Ground-state bootstrap of a pair of double wells

On the whole of ℝ², with ħ = 1, H = ½(p_x² + p_y²) + V and
  V = −0.5(x² + y²) + (x⁴ + y⁴) + 2xy + (x + y).
Bound the ground energy E₀ on both sides.

Bounds, including derived ones, are rounded outwards (lower ones down, upper ones up). Widths and growth factors come from the printed numbers, and keep two significant digits.

Expanded, V = x⁴ + y⁴ − 0.5x² + 2xy − 0.5y² + x + y. The ground state is invariant under (x, y) → (y, x). The partial derivatives of V are
  V_x = 4x³ − x + 2y + 1
  V_y = 4y³ + 2x − y + 1
Stationarity, ⟨[H, O]⟩ = 0, gives
  O = xp_x: ⟨p_x²⟩ = 4⟨x⁴⟩ − ⟨x²⟩ + 2⟨xy⟩ + ⟨x⟩
  O = p_x: 4⟨x³⟩ − ⟨x⟩ + 2⟨y⟩ + 1 = 0
So E₀ = ⟨ε⟩, with ε = 3x⁴ + 3y⁴ − x² + 4xy − y² + 1.5x + 1.5y.

Every state has ⟨O†O⟩ ≥ 0, and the ground state also has ⟨O†[H, O]⟩ ≥ 0, as O cannot lower its energy. For O = ∂_x + W, with a polynomial W, these are ⟨P⟩ ≥ 0 and ⟨N⟩ ≥ 0, where
  P = xV_x + W² − W_x, N = ½V_xx − 2WV_x + 0.5|∇W|², and likewise in the other variables.

From below:
  O = ∂_x + 0.4 + 1.1x + 0.9y − 0.6x² + 0.4y²: P₁ = 4.36x⁴ − 0.48x²y² + 0.16y⁴ − 1.32x³ − 1.08x²y + 0.88xy² + 0.72y³ − 0.27x² + 3.98xy + 1.13y² + 3.08x + 0.72y − 0.94
  O = ∂_y + 0.4 + 0.9x + 1.1y + 0.4x² − 0.6y²: P₂ = 0.16x⁴ − 0.48x²y² + 4.36y⁴ + 0.72x³ + 0.88x²y − 1.08xy² − 1.32y³ + 1.13x² + 3.98xy − 0.27y² + 0.72x + 3.08y − 0.94
  ε − 0.5P₁ − 0.5P₂ = 0.74x⁴ + 0.48x²y² + 0.74y⁴ + 0.3x³ + 0.1x²y + 0.1xy² + 0.3y³ − 1.43x² + 0.02xy − 1.43y² − 0.4x − 0.4y + 0.94
This equals −0.33 + vᵀGv, where the positive pivots of G's Gaussian elimination show that it is a sum of squares:
  v = (y², x², y, x, 1), G = [0.74, 0.24, 0.15, 0.05, −0.76; 0.24, 0.74, 0.05, 0.15, −0.76; 0.15, 0.05, 0.09, 0.01, −0.2; 0.05, 0.15, 0.01, 0.09, −0.2; −0.76, −0.76, −0.2, −0.2, 1.27], pivots ≈ 0.74, 0.66, 0.060, 0.060, 0.023
Hence E₀ ≥ −0.33.

From above:
  O = ∂_x + 2.8x + 0.2y: N₃ = −22.4x⁴ − 1.6x³y + 11.6x² − 10.8xy − 0.8y² − 5.6x − 0.4y + 3.44
  O = ∂_y + 0.2x + 2.8y: N₄ = −1.6xy³ − 22.4y⁴ − 0.8x² − 10.8xy + 11.6y² − 0.4x − 5.6y + 3.44
  −ε − 0.17N₃ − 0.17N₄ + 0.15V_x + 0.15V_y = 0.808x⁴ + 0.272x³y + 0.272xy³ + 0.808y⁴ + 0.6x³ + 0.6y³ − 0.836x² − 0.328xy − 0.836y² − 0.33x − 0.33y − 0.8696
This equals −1.5 + vᵀGv:
  v = (y², xy, x², y, x, 1), G = [0.808, 0.136, −0.038, 0.3, −0.038, −0.483; 0.136, 0.076, 0.136, 0.038, 0.0377, −0.156; −0.038, 0.136, 0.808, −0.0377, 0.3, −0.483; 0.3, 0.038, −0.0377, 0.13, −0.008, −0.165; −0.038, 0.0377, 0.3, −0.008, 0.13, −0.165; −0.483, −0.156, −0.483, −0.165, −0.165, 0.6304], pivots ≈ 0.81, 0.053, 0.42, 0.015, 0.0055, 0.016
Hence E₀ ≤ 1.5.

Give weight 1 to x and y and weight 2 to each momentum. Both conditions, for all O up to a total weight, and stationarity, for products of two such O, form a semidefinite program in the moments. Its least and greatest ⟨H⟩ bound E₀, and its duals are checked exactly. The width between the bounds is relative to the zero-point energy, E₀ − min V ≈ 1.89.

constraints | free moments | lower | upper | width | seconds
⟨V⟩ with position moments only | 8 | −1.2268 | none | — | 0.01
weight 2, without ⟨O†[H, O]⟩ ≥ 0 | 7 | −0.13 | none | — | 0.02
weight 2 (8 operators) | 10 | −0.13 | 1.40 | 0.81 | 0.03
weight 3 (16 operators) | 20 | 0.643 | 0.84 | 0.10 | 0.06
weight 4 (30 operators) | 30 | 0.66434 | 0.6735 | 0.0048 | 0.2
weight 5 (50 operators) | 48 | 0.6645634 | 0.664610 | 2.5×10⁻⁵ | 0.6
weight 6 (80 operators) | 65 | 0.66456444 | 0.66456462 | 9.5×10⁻⁸ | 2

Trial states give E₀ ≤ 0.80 (Hartree product) and E₀ ≤ 0.66456446 (44 oscillator states a variable). The bootstrap's upper bound passes the first at weight 4.

With constraints left out at weight 4, each bound's distance from the opposite end of the best interval, [0.66456444, 0.66456446], grows by the factor in brackets:

restriction | lower | upper
momenta appear in no product | 0.630 (×150) | 1.27 (×68)
no product of two momenta | 0.6629 (×7.4) | 0.680 (×1.7)
⟨O†O⟩ only without momenta | 0.30 (×1600) | 0.92 (×29)
⟨O†[H, O]⟩ ≥ 0 only to weight 3, stationarity kept | 0.648 (×74) | 0.84 (×20)
⟨O†O⟩ only to weight 3 | 0.653 (×52) | 0.77 (×12)

The same constraints bound other means. The further columns are uncertified.

mean of | certified at weight 4 | a loose optimum at weight 2, without ⟨O†[H, O]⟩ ≥ 0 | Hartree product state
x | [−0.2089, −0.2061] | −0.099 | −0.23
x² | [0.4139, 0.4206] | 0.77 | 0.36
xy | [−0.1108, −0.1015] | −0.50 | 0.052
x⁴ | [0.4211, 0.4290] | 0.62 | 0.33
p_x² | [0.8588, 0.8682] | 0.61 | 0.85

The covariance of x and y is in [−0.155, −0.143], so they are anticorrelated. The variance of x is at least 0.37, so the dipole sum rule makes its polarizability at least 4 × 0.37² ≥ 0.547. The harmonic approximation min V + ½Σω, with min V ≈ −1.227 and ω ≈ 2.20, 3.26, gives 1.503, which is provably too high.